Exactly solvable pieces for the spin-1/2 Heisenberg model on the stacked Lieb lattice, J = (1, 1, 1)

Spins 1/2 sit on the infinite stacked Lieb lattice (identical layers directly above each other). Its 3D cell has three sites (A, B1, B2), and B1(0,1,0) is B1 shifted by (0,1,0) cells. Each cell's seven bonds form three symmetry classes:
class 1, J₁ = 1: A–B1, A–B1(0,1,0), A–B2, A–B2(1,0,0) (in a layer, making sheets)
class 2, J₂ = 1: A–A(0,0,1) (between layers, making chains)
class 3, J₃ = 1: B1–B1(0,0,1), B2–B2(0,0,1) (between layers, making chains)
H = Σ J Sᵢ·Sⱼ counts each bond once, with ħ = 1. Bound the ground-state energy per site, e.

Decimal bounds are rounded outwards (lower ones down, upper ones up). Gaps and percentages come from the printed numbers.

Let cₖ be the mean of ⟨S·S⟩ over class k. The classes have 4/3, 1/3 and 2/3 bonds per site, so e = (4/3)c₁ + (1/3)c₂ + (2/3)c₃. An operator inequality on a small piece, averaged over its symmetry copies, constrains c₁, c₂ and c₃ in any state. Minimizing e under such constraints gives a lower bound. A piece's sites are numbered as listed, and a sum of spins shares its letter with its quantum number.

Single bonds allow −3/4 ≤ c₁, c₂, c₃ ≤ 1/4, so e ≥ −7/4, with the optimum c = (−3/4, −3/4, −3/4).

Stars.
(a) On the four-arm star {B1, A, A(0,−1,0), B1(0,0,1), B1(0,0,−1)}, K = S₂+S₃+S₄+S₅ and T = S₁+K give S₁·K = (1/2)T(T+1) − (1/2)K(K+1) − 3/8, with minimum −3/2 at (K, T) = (2, 3/2) (next −1 at (1, 1/2), then 0 at (0, 1/2)). Its bonds 1–2, 1–3 (class 1) and 1–4, 1–5 (class 3) give 2c₁ + 2c₃ ≥ −3/2, which the last optimum's −3 violates.
(b) On the six-arm star {A, B1, B2, A(0,0,1), A(0,0,−1), B1(0,1,0), B2(1,0,0)}, K = S₂+…+S₇ and T = S₁+K give S₁·K = (1/2)T(T+1) − (1/2)K(K+1) − 3/8, with minimum −2 at (K, T) = (3, 5/2) (next −3/2 at (2, 3/2), then −1 at (1, 1/2)). Its bonds 1–2, 1–3, 1–6, 1–7 (class 1) and 1–4, 1–5 (class 2) give 4c₁ + 2c₂ ≥ −2, which the last optimum's −9/2 violates.
By (a) and (b), e = (1/3)(2c₁ + 2c₃) + (1/6)(4c₁ + 2c₂) ≥ −1/2 − 1/3 = −5/6, now at c = (−1/4, −1/2, −1/2).

Complete multipartite pieces.
(c) On the square {A, B1(0,0,1), B1, A(0,0,1)} (opposite corners first), K = S₁+S₂, L = S₃+S₄ and T = K+L give K·L = (1/2)T(T+1) − (1/2)L(L+1) − (1/2)K(K+1), with minimum −2 at (K, L, T) = (1, 1, 0) (next −1 at (1, 1, 1)). Its bonds 1–3, 2–4 (class 1), 1–4 (class 2) and 2–3 (class 3) give 2c₁ + c₂ + c₃ ≥ −2, which the last optimum's −3/2 satisfies.
They gain nothing, as c = (−1/4, −1/2, −1/2) still satisfies the one inequality kept for these pieces.

Trial states give upper bounds.
Put B1 and B2 down and A up, reversing with each step along the third axis. Then 4 of 4, 1 of 1 and 2 of 2 bonds are antiparallel, so c = (−1/4, −1/4, −1/4) and e ≤ −7/12 < −0.5833.
On each antiparallel bond, with i up and j down, now apply exp(−2iθ SˣᵢSʸⱼ), and write s = sin θ, u = cos θ. These gates commute, and a partner of spin S shortens a site's mean spin by u^(2S). Summing 2S over a site's partners gives m = 6 (A) and 4 (B1, B2). With g = uᵐ⁻¹, a gated bond's ⟨S·S⟩ is multiplied by gᵢgⱼ + s(gᵢ + gⱼ):
  c₁ = −(1/4)u⁸ − (1/4)su³ − (1/4)su⁵
  c₂ = −(1/4)u¹⁰ − (1/2)su⁵
  c₃ = −(1/4)u⁶ − (1/2)su³
At s = 0.22, c ≈ (−0.3046, −0.2922, −0.3175) and e ≤ −0.7152.

Each row keeps the pieces above it, except in the last column. Gaps run from the exact fractions above to the −0.7152 of the gated state, relative to its magnitude.
pieces added | inequalities kept for these pieces (the strongest for each left side) | e ≥ | gap | e ≥ from these and single bonds
single bonds | 6 | −1.7500 | 145% | −1.7500
stars | 10 | −0.8334 | 17% | −0.8334
complete multipartite pieces | 1 | −0.8334 | 17% | −1.4167
The last column also rests on:
  for complete multipartite pieces, e = (2/3)c₁ + (1/3)c₃ + (1/3)(2c₁ + c₂ + c₃) ≥ −1/2 − 1/4 − 2/3 = −17/12
Of the inequalities kept in all rows together, eight aren't printed above, as no bound in the table needs them.

So −0.8334 ≤ e ≤ −0.7152. The gated state leaves slack 0.2558 in (a) and 0.1972 in (b). Multiplied by 1/3 and 1/6, that is 72% and 28% of the gap of 0.1182. With e ≤ −0.7152, the inequalities above force −0.625 ≤ c₁ ≤ 0.027; c₃ ≤ 0.053.

Varying J₂ alone also uses:
  4c₁ ≥ −3/2, from equal weights on the four-arm star {A, B1, B2, B1(0,1,0), B2(1,0,0)}
  2c₁ + 2c₂ ≥ −3/2, from equal weights on the four-arm star {A, B1, B2, A(0,0,1), A(0,0,−1)}
The bound is then a broken line:
J₂ | optimal c | e ≥
0 to 1 | (−3/8, −1/4, −3/8) | −3/4 − (1/12)J₂
1 to 2 | (−1/4, −1/2, −1/2) | −2/3 − (1/6)J₂